Density-matrix bounds for difluorine (F₂) as the orbital space grows

The bond length is set to 1.38 Å. H(M) is the Coulomb Hamiltonian of 10 electrons in the 5 highest filled orbitals of restricted Hartree–Fock/cc-pVDZ and the first M − 5 of their MP2 natural virtual orbitals, with 4 inner orbitals (2 ag, 2 b₁u) kept full. This finite model is defined by its integrals in double precision, and its lower bounds say nothing about the continuum.

Orbitals (D2h labels; main atomic weights; outer means beyond the valence shells):
1 (b₂u), 2 (b₃u): π; F 2p 100%
3 (ag): σ; F 2p 94%
4 (b₂g), 5 (b₃g): π*; F 2p 100%
6 (b₁u): σ*; F 2p 88%
7 (b₂u), 8 (b₃u), 9 (b₂g), 10 (b₃g): outer F pπ
11 (ag): outer F pσ

E(M) is its lowest singlet eigenvalue, in millihartree (mEh) from the Hartree–Fock determinant Φ, at −198.6881 hartree. How tight are the lower bounds at M = 6, 8, 10 and 11, and does a bound for one space hold in the next?

Energy bounds are rounded outwards (lower ones down, upper ones up), and the tabulated MP2, CCSD and CCSD(T) energies towards E. The gaps and percentages that follow come from the printed numbers, and are rounded up where marked ≤.

⟨H⟩ is linear in the one- and two-electron density matrices (the moments), so its minimum under conditions that every state obeys is a lower bound, here certified in interval arithmetic. The minimizing moments are called the optimum. With annihilators a, occupations n = a†a and their total N, ⟨B†B⟩ ≥ 0 for any linear combination B of monomials aa (D), a†a† (Q) or a†a (G). For aaa (T1) or a†aa (T2), the three-electron terms cancel in ⟨B†B + BB†⟩ ≥ 0. The moments are spin-invariant, and obey the sum rules ⟨X(N − 10)⟩ = ⟨XS_z⟩ = 0 for X = 1 or a†a.

The MP2 occupations of orbitals 6 to 11 are 0.059, 0.016, 0.016, 0.0096, 0.0096, 0.0043. Full CI gives the trial states Ψ, which are numerically exact.
M | determinants | totally symmetric singlet functions | distinct moments | E ≤
6 | C(6,5)² = 36 | 6 | 75 | −62.1246
8 | C(8,5)² = 3,136 | 178 | 196 | −111.751
10 | C(10,5)² = 63,504 | 2,584 | 443 | −165.668
11 | C(11,5)² = 213,444 | 7,856 | 589 | −181.968

Lower bounds, each with its gap over the correlation energy −E(M) and its seconds:
M | DQ | DQG | DQG+T1 | DQG+T1+T2
6 | −62.1247 (≤ 0.00017%, 0.04) | −62.1247 (≤ 0.00017%, 0.09) | −62.1247 (≤ 0.00017%, 0.1) | −62.1247 (≤ 0.00017%, 0.3)
8 | −524 (369%, 0.09) | −122.10 (9.3%, 0.2) | −118.49 (6.0%, 0.4) | −112.079 (0.29%, 1.6)
10 | −1327 (701%, 0.5) | −175.98 (6.2%, 0.4) | −171.06 (3.3%, 1.7) | −166.145 (0.29%, 8.1)
11 | −1593 (775%, 0.6) | −195.00 (7.2%, 1.1) | −189.58 (4.2%, 2.1) | −182.473 (0.28%, 17)
At M = 6 there are only two holes, for which Q is exact.

At M = 8 (moments are uncertified), the DQG optimum violates T1, for example on orbitals 2 [π], 4 [π*] and 8 [outer F pπ]. For B = a₈↑a₄↑a₂↑ (braces are anticommutators), {B†, B} = n₂↑n₄↑n₈↑ + (1−n₂↑)(1−n₄↑)(1−n₈↑) = 1 − n₂↑ − n₄↑ − n₈↑ + n₂↑n₄↑ + n₂↑n₈↑ + n₄↑n₈↑ has the mean 0.0001 in Ψ, but −0.0008 in that optimum. Alone, this inequality gives E ≥ −121.88, closing 2.1% of the gap.

At M = 8, the DQG optimum violates T2, for example on orbitals 1, 2 [π], 5 [π*] and 7, 8 [outer F pπ]. Take B₁ = a†₂↓a₅↑a₁↑ and B₂ = a†₈↓a₇↑a₅↑.
rounded mean of | Ψ | DQG
{B₁†, B₁} = n₁↑(1−n₂↓)n₅↑ + (1−n₁↑)n₂↓(1−n₅↑) = n₂↓ − n₁↑n₂↓ + n₁↑n₅↑ − n₂↓n₅↑ | 0.0012 | 0.0031
{B₂†, B₂} = n₅↑n₇↑(1−n₈↓) + (1−n₅↑)(1−n₇↑)n₈↓ | 0.0011 | 0.0000
{B₁†, B₂} = −[n₅↑ + (1−n₅↑)]a†₁↑a†₈↓a₇↑a₂↓ = −a†₁↑a†₈↓a₇↑a₂↓ | −0.0009 | −0.0019
In the last column B₂ has a mean square of about zero, which by Cauchy–Schwarz leaves no room for such a cross term. For B = B₁ + 2B₂, ⟨B†B + BB†⟩ = 0.0031 + 4×0.0000 − 4×0.0019 = −0.0045, against 0.0020 in Ψ. Alone, this 2×2 block gives E ≥ −121.94, closing 1.5% of the gap.

At M = 10, the DQG optimum violates T2, for example on orbitals 3 [σ] and 6 [σ*]. For B = a†₃↓a₆↑a₃↑, {B†, B} = n₃↑(1−n₃↓)n₆↑ + (1−n₃↑)n₃↓(1−n₆↑) = n₃↓ − n₃↑n₃↓ + n₃↑n₆↑ − n₃↓n₆↑ has the mean 0.0002 in Ψ, but −0.0008 in that optimum. Alone, this inequality gives E ≥ −175.95, closing 0.3% of the gap.

At M = 11, the DQG optimum violates T1, for example on orbitals 3 [σ], 6 [σ*] and 11 [outer F pσ]. For B = a₁₁↑a₆↑a₃↑, {B†, B} = n₃↑n₆↑n₁₁↑ + (1−n₃↑)(1−n₆↑)(1−n₁₁↑) = 1 − n₃↑ − n₆↑ − n₁₁↑ + n₃↑n₆↑ + n₃↑n₁₁↑ + n₆↑n₁₁↑ has the mean 0.0002 in Ψ, but −0.0013 in that optimum. Alone, this inequality gives E ≥ −194.52, closing 3.7% of the gap.

The best bounds enclose the fall in E at each step. The last two columns name the first trial state that lies below the smaller space's lower bound.
step | at least | at most | undercuts DQG | undercuts DQ
6 → 8 | −62.1247 − (−111.751) = 49.6263 | −62.1246 − (−112.079) = 49.9544 | M = 8 | M = 8
8 → 10 | −112.079 − (−165.668) = 53.589 | −111.751 − (−166.145) = 54.394 | M = 10 | none here
10 → 11 | −166.145 − (−181.968) = 15.823 | −165.668 − (−182.473) = 16.805 | M = 11 | none here
So a bound does not carry over: the best one for M = 6, 8 or 10 is provably false in the next space.

Floating-point approximations, and the side of E(M) on which the bounds put them:
M | MP2 | CCSD | CCSD(T)
6 | −39.2 above | −62.1246 undecided | −62.1246 undecided
8 | −100.7 above | −110.37 above | −111.53 above
10 | −157.1 above | −163.70 above | −164.68 above
11 | −172.9 above | −178.9 above | −180.92 above
With all 19 virtual orbitals, MP2 gives −272.9.